Conserved strings in an Ising–XXZ model on an open chain of four sites

Each site has a spin ½ with Pauli matrices X, Y, Z, and a string is a product of these. Find the lowest eigenvalue E₀, and the next, of
  (a) H = −3Z₁Z₂ − 3Z₂Z₃ − 3Z₃Z₄ + 4X₃X₄ + 4Y₃Y₄ + 4X₁X₂ + 4Y₁Y₂
  (b) H = −Z₁Z₂ − 4Z₂Z₃ − Z₃Z₄ + X₃X₄ + Y₃Y₄ + X₁X₂ + Y₁Y₂
  (c) H = Z₁Z₂ + Z₂Z₃ + Z₃Z₄ + X₃X₄ + Y₃Y₄ + X₁X₂ + Y₁Y₂
  (d) H = 2Z₁Z₂ + 2Z₂Z₃ + 2Z₃Z₄ + 3X₃X₄ + 3Y₃Y₄ + 3X₁X₂ + 3Y₁Y₂

Lower bounds are rounded down. Percentages come from the rounded numbers as printed.

(a) A sum Σ aP of mutually anticommuting strings squares to Σ a², so it is at least −√(Σ a²). Splitting the terms into such groups,
  −3Z₂Z₃ + 4X₃X₄ ≥ −√(9 + 16) = −5
  4X₁X₂ − 3Z₁Z₂ + 4Y₁Y₂ − 3Z₃Z₄ + 4Y₃Y₄ ≥ −18 (term by term)
and E₀ ≥ −23.

The independent strings q₁ = Z₁Z₂, q₂ = Z₃Z₄ and q₃ = X₁X₂X₃X₄ commute with each other and with every term, so each can be set to ±1. Since Y₃Y₄ = −q₂·X₃X₄, X₁X₂ = q₃·X₃X₄, Y₁Y₂ = −q₁q₃·X₃X₄, Z₁Z₂ = q₁, Z₃Z₄ = q₂,
  H = −3q₁ − 3q₂ − 3Z₂Z₃ + (4 − 4q₂ + 4q₃ − 4q₁q₃)X₃X₄.
Here Z₂Z₃ and X₃X₄ anticommute. In a sector their sum is traceless, and gives a square root with either sign.

Each row is a sector. Its lowest level is the constant, if any, minus the length of each vector of coefficients.
q₁ q₂ q₃ | constant | coefficients of Z₂Z₃, X₃X₄ | lowest level
+ + + | −6 | (−3, 0) | −9
+ + − | −6 | (−3, 0) | −9
+ − + | 0 | (−3, 8) | −√73 ≈ −8.544
+ − − | 0 | (−3, 8) | −√73 ≈ −8.544
− + + | 0 | (−3, 8) | −√73 ≈ −8.544
− + − | 0 | (−3, −8) | −√73 ≈ −8.544
− − + | 6 | (−3, 16) | 6 − √265 ≈ −10.279
− − − | 6 | (−3, 0) | 3

Each choice of the q's and of the roots' signs holds one state. So E₀ = 6 − √265 ≈ −10.2788, with one state. The next level is −9, and the gap is −15 + √265 ≈ 1.2788. The first bound was 124% too low.

(b) Grouping the terms,
  −4Z₂Z₃ + X₃X₄ ≥ −√(16 + 1) = −√17
  X₁X₂ − Z₁Z₂ + Y₁Y₂ − Z₃Z₄ + Y₃Y₄ ≥ −5 (term by term)
and E₀ ≥ −5 − √17 ≥ −9.1232.

As before,
  H = −q₁ − q₂ − 4Z₂Z₃ + (1 − q₂ + q₃ − q₁q₃)X₃X₄.

q₁ q₂ q₃ | constant | coefficients of Z₂Z₃, X₃X₄ | lowest level
+ + + | −2 | (−4, 0) | −6
+ + − | −2 | (−4, 0) | −6
+ − + | 0 | (−4, 2) | −2√5 ≈ −4.472
+ − − | 0 | (−4, 2) | −2√5 ≈ −4.472
− + + | 0 | (−4, 2) | −2√5 ≈ −4.472
− + − | 0 | (−4, −2) | −2√5 ≈ −4.472
− − + | 2 | (−4, 4) | 2 − 4√2 ≈ −3.657
− − − | 2 | (−4, 0) | −2

Each choice of the q's and of the roots' signs holds one state. So E₀ = −6, with two states. The next level is −2√5, and the gap is 6 − 2√5 ≈ 1.5279. The first bound was 52% too low.

(c) Grouping the terms,
  Z₂Z₃ + X₃X₄ ≥ −√(1 + 1) = −√2
  X₁X₂ + Z₁Z₂ + Y₁Y₂ + Z₃Z₄ + Y₃Y₄ ≥ −5 (term by term)
and E₀ ≥ −5 − √2 ≥ −6.4143.

As before,
  H = q₁ + q₂ + Z₂Z₃ + (1 − q₂ + q₃ − q₁q₃)X₃X₄.

q₁ q₂ q₃ | constant | coefficients of Z₂Z₃, X₃X₄ | lowest level
+ + + | 2 | (1, 0) | 1
+ + − | 2 | (1, 0) | 1
+ − + | 0 | (1, 2) | −√5 ≈ −2.236
+ − − | 0 | (1, 2) | −√5 ≈ −2.236
− + + | 0 | (1, 2) | −√5 ≈ −2.236
− + − | 0 | (1, −2) | −√5 ≈ −2.236
− − + | −2 | (1, 4) | −2 − √17 ≈ −6.123
− − − | −2 | (1, 0) | −3

Each choice of the q's and of the roots' signs holds one state. So E₀ = −2 − √17 ≈ −6.1231, with one state. The next level is −3, and the gap is −1 + √17 ≈ 3.1231. The first bound was 4.8% too low.

(d) Grouping the terms,
  2Z₂Z₃ + 3X₃X₄ ≥ −√(4 + 9) = −√13
  3X₁X₂ + 2Z₁Z₂ + 3Y₁Y₂ + 2Z₃Z₄ + 3Y₃Y₄ ≥ −13 (term by term)
and E₀ ≥ −13 − √13 ≥ −16.6056.

As before,
  H = 2q₁ + 2q₂ + 2Z₂Z₃ + (3 − 3q₂ + 3q₃ − 3q₁q₃)X₃X₄.

q₁ q₂ q₃ | constant | coefficients of Z₂Z₃, X₃X₄ | lowest level
+ + + | 4 | (2, 0) | 2
+ + − | 4 | (2, 0) | 2
+ − + | 0 | (2, 6) | −2√10 ≈ −6.325
+ − − | 0 | (2, 6) | −2√10 ≈ −6.325
− + + | 0 | (2, 6) | −2√10 ≈ −6.325
− + − | 0 | (2, −6) | −2√10 ≈ −6.325
− − + | −4 | (2, 12) | −4 − 2√37 ≈ −16.166
− − − | −4 | (2, 0) | −6

Each choice of the q's and of the roots' signs holds one state. So E₀ = −4 − 2√37 ≈ −16.1655, with one state. The next level is −2√10, and the gap is 4 − 2√10 + 2√37 ≈ 9.8410. The first bound was 2.7% too low.